A rational local energy for a quadratic-plus-cubic potential in three dimensions

(a) A particle in three dimensions has H = −∇² + V with V = 4r³ + r²/2 (ħ²/2m = 1). E₀ is its lowest energy. Bound E₀ by Barta's inequality, with a polynomial factor in the positive function, and by a trial state.
(b) E₀ is its lowest energy with angular momentum ℓ = 1. The rest is as in (a).
(c) E₀ is its lowest energy with angular momentum ℓ = 3. The rest is as in (a).

Bounds are rounded outwards (lower ones down, upper ones up). Gaps and percentages come from the rounded numbers as printed.

(a) The ground state has no node, so work among radial states. Here ∇²ψ = ψ″ + 2ψ′/r, with weight r².

If ψ > 0 and U = Hψ/ψ, the energy of any gψ is ∫ψ²(g′² + Ug²) with the same weight, so E₀ ≥ inf U.

Take ψ = φ = e^(−r). Then
  ψ′/φ = −1
  ∇²ψ/φ = 1 − 2/r
  U = 4r³ + r²/2 − 1 + 2/r
  r(U − 10/3) = 4r⁴ + r³/2 − 13r/3 + 2 = r(r − 2/3)²(4r + 35/6) + 6(r − 187/324)² + 23/17496 ≥ 0
so E₀ ≥ 10/3 > 3.33.

Take ψ = (1 + 2r)φ with φ = e^(−2r). Then
  ψ′/φ = −4r
  ∇²ψ/φ = 8r − 12
  U = (8r⁴ + 5r³ + r²/2 − 8r + 12)/(1 + 2r)
  (2r + 1)(U − 21/5) = 8r⁴ + 5r³ + r²/2 − 82r/5 + 39/5 = (r − 2/3)²(8r² + 47r/3 + 351/20) + 17r²/60 + r/27 ≥ 0
so E₀ ≥ 21/5 = 4.2.

Take ψ = (1 + 3r/2 + 7r²)φ with φ = e^(−7r/2). Then
  ψ′/φ = −49r²/2 + 35r/4 − 2
  ∇²ψ/φ = 343r²/4 − 1029r/8 + 133/4 − 4/r
  U = (28r⁵ + 19r⁴/2 + 19r³/4 − 341r²/4 + 1029r/8 − 133/4 + 4/r)/(1 + 3r/2 + 7r²)
  r(14r² + 3r + 2)(U − 21/4) = 56r⁶ + 19r⁵ + 19r⁴/2 − 244r³ + 483r²/2 − 77r + 8 = (r − 1/4)²[(r − 3/4)²(56r² + 131r + 325/2) + 32(r − 497/512)² + 31/8192] + 2(r − 437/1024)² + 19975/524288 ≥ 0
so E₀ ≥ 21/4 = 5.25.

Upper bound, from the last function. Averaging over the normalized φ², ⟨rⁿ⁺¹⟩/⟨rⁿ⟩ = (n + 3)/7, so ⟨r⟩ = 3/7, ⟨r²⟩ = 12/49, ⟨r³⟩ = 60/343, ⟨r⁴⟩ = 360/2401, ⟨r⁵⟩ = 360/2401, ⟨r⁶⟩ = 2880/16807 and ⟨r⁷⟩ = 25920/117649. Then
  norm = ⟨49r⁴ + 21r³ + 65r²/4 + 3r + 1⟩ = 360/49 + 180/49 + 195/49 + 9/7 + 1 = 121/7
  kinetic = ⟨2401r⁴/4 − 1715r³/4 + 2793r²/16 − 35r + 4⟩ = 90 − 75 + 171/4 − 15 + 4 = 187/4
  potential = ⟨196r⁷ + 217r⁶/2 + 151r⁵/2 + 161r⁴/8 + 11r³/2 + r²/2⟩ = 103680/2401 + 44640/2401 + 27180/2401 + 1035/343 + 330/343 + 6/49 = 185349/2401
and E₀ ≤ (187/4 + 185349/2401)/(121/7) < 7.18.

So 5.25 ≤ E₀ ≤ 7.18, a gap of 31% of the zero-point energy. Numerically (uncertified) E₀ ≈ 6.316. On the same scale the lower bounds 3.33, 4.20 and 5.25 miss it by 47%, 34% and 17%, and the upper by 14%.

(b) Writing ψ = rYf(r), with Y a spherical harmonic, makes f a radial function in 5 dimensions, with ∇²f = f″ + 4f′/r and weight r⁴.

If f > 0 and U = Hf/f, the energy of any gf is ∫f²(g′² + Ug²) with the same weight, so E₀ ≥ inf U.

Take f = φ = e^(−2r). Then
  f′/φ = −2
  ∇²f/φ = 4 − 8/r
  U = 4r³ + r²/2 − 4 + 8/r
  r(U − 65/8) = 4r⁴ + r³/2 − 97r/8 + 8 = (r − 7/8)²(4r² + 15r/2 + 5031/512) + (121/512)(r − 125/88)² ≥ 0
so E₀ ≥ 65/8 > 8.12.

Take f = (1 − r + 8r²)φ with φ = e^(−4r). It is positive, as 8r² − r + 1 = 8(r − 1/16)² + 31/32. Then
  f′/φ = −32r² + 20r − 5
  ∇²f/φ = 128r² − 272r + 120 − 20/r
  U = (32r⁵ + 7r³/2 − 255r²/2 + 272r − 120 + 20/r)/(1 − r + 8r²)
  r(8r² − r + 1)(U − 247/25) = 32r⁶ + 7r⁴/2 − 10327r³/50 + 7047r²/25 − 3247r/25 + 20 = (r − 2/5)²[(r − 9/10)²(32r² + 416r/5 + 1107/10) + 32(r − 199/200)² + 381/5000] + (r − 3/4)² + 293r/6250 + 483/50000 ≥ 0
so E₀ ≥ 247/25 = 9.88.

Upper bound, from the last function. Averaging over the normalized φ², ⟨rⁿ⁺¹⟩/⟨rⁿ⟩ = (n + 5)/8, so ⟨r⟩ = 5/8, ⟨r²⟩ = 15/32, ⟨r³⟩ = 105/256, ⟨r⁴⟩ = 105/256, ⟨r⁵⟩ = 945/2048, ⟨r⁶⟩ = 4725/8192 and ⟨r⁷⟩ = 51975/65536. Then
  norm = ⟨64r⁴ − 16r³ + 17r² − 2r + 1⟩ = 105/4 − 105/16 + 255/32 − 5/4 + 1 = 877/32
  kinetic = ⟨1024r⁴ − 1280r³ + 720r² − 200r + 25⟩ = 420 − 525 + 675/2 − 125 + 25 = 265/2
  potential = ⟨256r⁷ − 32r⁶ + 60r⁵ + r⁴/2 + 3r³ + r²/2⟩ = 51975/256 − 4725/256 + 14175/512 + 105/512 + 315/256 + 15/64 = 54765/256
and E₀ ≤ (265/2 + 54765/256)/(877/32) = 88685/7016 < 12.65.

So 9.88 ≤ E₀ ≤ 12.65, a gap of 25% of the height above the bottom of the well. Numerically (uncertified) E₀ ≈ 11.258. On the same scale the lower bounds 8.12 and 9.88 miss it by 28% and 12%, and the upper by 12%.

(c) Writing ψ = r³Yf(r), with Y a spherical harmonic, makes f a radial function in 9 dimensions, with ∇²f = f″ + 8f′/r and weight r⁸.

Take f = φ = e^(−3r). Then
  f′/φ = −3
  ∇²f/φ = 9 − 24/r
  U = 4r³ + r²/2 − 9 + 24/r
  r(U − 55/3) = 4r⁴ + r³/2 − 82r/3 + 24 = (r − 7/6)²(4r² + 59r/6 + 35/2) + 25r/216 + 13/72 ≥ 0
so E₀ ≥ 55/3 > 18.333.

Take f = (1 − 3r + 7r²/2)φ with φ = e^(−11r/2). It is positive, as 7r²/2 − 3r + 1 = (7/2)(r − 3/7)² + 5/14. Then
  f′/φ = −77r²/4 + 47r/2 − 17/2
  ∇²f/φ = 847r²/8 − 1287r/4 + 1033/4 − 68/r
  U = (14r⁵ − 41r⁴/4 + 5r³/2 − 843r²/8 + 1287r/4 − 1033/4 + 68/r)/(1 − 3r + 7r²/2)
  r(7r² − 6r + 2)(U − 41/2) = 28r⁶ − 41r⁵/2 + 5r⁴ − 1417r³/4 + 1533r²/2 − 1115r/2 + 136 = (r − 2/3)²[(r − 5/4)²(28r² + 521r/6 + 541/3) + 8(r − 5/3)² + 79r/864 + 73261/370008] + (25/82224)(r − 2314/45)² ≥ 0
so E₀ ≥ 41/2 = 20.5.

Upper bound. The mean energy of any trial state is at least E₀. The state f = e^(−a²r²/2) has ⟨rⁿ⁺²⟩/⟨rⁿ⟩ = (n + 9)/(2a²) and ⟨r⟩ = 128/(35√π·a), and kinetic energy 9a²/2. So ⟨H⟩ = 9a²/2 + 512/(7√π·a³) + 9/(4a²), which has a minimum near a = 1.71, and a = 17/10 gives E₀ ≤ 2601/200 + 512000/(34391√π) + 225/289 < 22.183.

So 20.500 ≤ E₀ ≤ 22.183, a gap of 7.6% of the height above the bottom of the well. Numerically (uncertified) E₀ ≈ 22.1512. On the same scale the lower bounds 18.333 and 20.500 miss it by 17% and 7.5%, and the upper by 0.14%.